Effective mass along ∇z from the ground state's density, in a base-centred orthorhombic lattice with space group Cmm2

In the infinite continuum, H = −∇² + (∇²√ρ)/√ρ has ground state √ρ, where

ρ = 1 − 0.2 C₁ + 0.25 C₂ + 0.35 C₃
C₁ = cos z
C₂ = sin z
C₃ = cos x cos y cos z

The coordinates are the phases of the reciprocal basis vectors, in which ∇² = ∂x² + 1.5∂y² + 2∂z². For small k along ∇z the lowest band is φ|k|². Bound φ = m/m*, which is also a mean-field condensate's superfluid fraction at this density.

Bounds are rounded outwards (lower ones down, upper ones up). Percentages come from the printed numbers.

For periodic u, the state √ρ exp(iκ(z + u)) has energy κ²J, where J = ⟨ρ|∇(z + u)|²⟩ is a mean over the cell. The best u is exact to order κ², so φ = min J/2. Subdividing the cell proves 0.39 ≤ ρ ≤ 1.61, so φ ≥ 0.39. By Cauchy–Schwarz, any conserved current also gives a lower bound. A uniform one gives φ ≥ 1/⟨1/ρ⟩ ≥ 0.92, and straight streamlines (Leggett) the mean of each line's harmonic mean, φ ≥ 0.92. At fixed z, ρ averages to 1 − 0.2 cos z + 0.25 sin z, so the best u(z) gives the harmonic mean of that, φ ≤ 0.948.

Any u has a residual r = ∇·ρ∇(z + u), and correcting it would lower J by exactly ⟨r (−∇·ρ∇)⁻¹ r⟩. Replacing ρ there by its extremes puts the minimum between J − R/0.39 and J − R/1.61, where R = ⟨r (−∇²)⁻¹ r⟩. These eleven waves are needed, with −∇²f = tf:

wave | t | mean square
f₁ = cos z | 2 | 1/2
f₂ = sin z | 2 | 1/2
f₃ = cos x cos y sin z | 4.5 | 1/8
f₄ = cos x cos y | 2.5 | 1/4
f₅ = cos 2z | 8 | 1/2
f₆ = sin 2z | 8 | 1/2
f₇ = cos x cos y cos 2z | 10.5 | 1/8
f₈ = cos x cos y sin 2z | 10.5 | 1/8
f₉ = cos 2x sin 2z | 12 | 1/4
f₁₀ = cos 2y sin 2z | 14 | 1/4
f₁₁ = cos 2x cos 2y sin 2z | 18 | 1/8

∇z·∇C₁ = −2 f₂, ∇z·∇C₂ = 2 f₁ and ∇z·∇C₃ = −2 f₃. So u = 0 has r = 0.5 f₁ + 0.4 f₂ − 0.7 f₃ and R = 0.5²×(1/2)/2 + 0.4²×(1/2)/2 + 0.7²×(1/8)/4.5 ≈ 0.1161, giving 0.851 ≤ φ ≤ 0.964, which gains nothing from below. Next vary u in f₁, f₂ and f₃.

−∇·(C₁∇f₁) = 2 f₅
−∇·(C₂∇f₁) = 2 f₆
−∇·(C₃∇f₁) = 2 f₇
−∇·(C₁∇f₂) = 2 f₆
−∇·(C₂∇f₂) = −2 f₅
−∇·(C₃∇f₂) = 2 f₈
−∇·(C₁∇f₃) = (13/4) f₈
−∇·(C₂∇f₃) = (5/4) f₄ − (13/4) f₇
−∇·(C₃∇f₃) = (1/2) f₆ + (3/4) f₉ + (7/8) f₁₀ + (9/8) f₁₁

With coefficients c₁, c₂ and c₃, J = 2 − 0.5 c₁ − 0.4 c₂ + 0.175 c₃ + c₁² + c₂² + 0.5625 c₃². Near its minimum, u = 0.25 f₁ + 0.2 f₂ − 0.16 f₃ has J ≈ 1.88390 and
r = 0.02 f₃ + 0.05 f₄ + 0.2 f₅ − 0.017 f₆ − 0.305 f₇ − 0.244 f₈ + 0.042 f₉ + 0.049 f₁₀ + 0.063 f₁₁.
Then R ≈ 0.00470 (its largest parts being 53% from f₅, 24% from f₇ and 15% from f₈), so 0.9359 ≤ φ ≤ 0.9405. The best u has the symmetry of ∇z·∇ρ, and all such waves up to a cutoff give:

symmetrized waves in u | J/2 ≤ | φ ≥ | φ ≤ | width/(1 − φ) | time
6 with t ≤ 4.5 | 0.9419 | 0.9361 | 0.9405 | 7.3% | 5 ms
17 with t ≤ 10.5 | 0.93958 | 0.93914 | 0.93948 | 0.56% | 0.6 ms
39 with t ≤ 20.5 | 0.939407 | 0.939342 | 0.939392 | 0.082% | 1 ms
87 with t ≤ 36 | 0.9393795 | 0.9393736 | 0.9393781 | 0.0074% | 6 ms
195 with t ≤ 64.5 | 0.93937681 | 0.93937664 | 0.93937677 | 0.00021% | 8 ms

So 1.06453558 ≤ m*/m ≤ 1.06453574. Second order in ρ − 1 gives 1 − 0.1161/2, which is provably too high, by about 4.2% of 1 − φ. Along ∇x, φ lies in [0.9964, 0.9965], so that direction is lighter. Along ∇y, φ lies in [0.9946, 0.9947], so that direction is lighter.

Changing the modulation gives:

ρ | second order | certified φ
1 − 0.1 C₁ + 0.125 C₂ + 0.175 C₃ | 0.9855 | [0.9853, 0.9854]
1 + 0.25 C₂ + 0.35 C₃ | 0.9619 | [0.9608, 0.9609]
1 − 0.2 C₁ + 0.35 C₃ | 0.9732 | [0.9723, 0.9724]
1 − 0.2 C₁ + 0.25 C₂ | 0.9488 | [0.9473, 0.9474]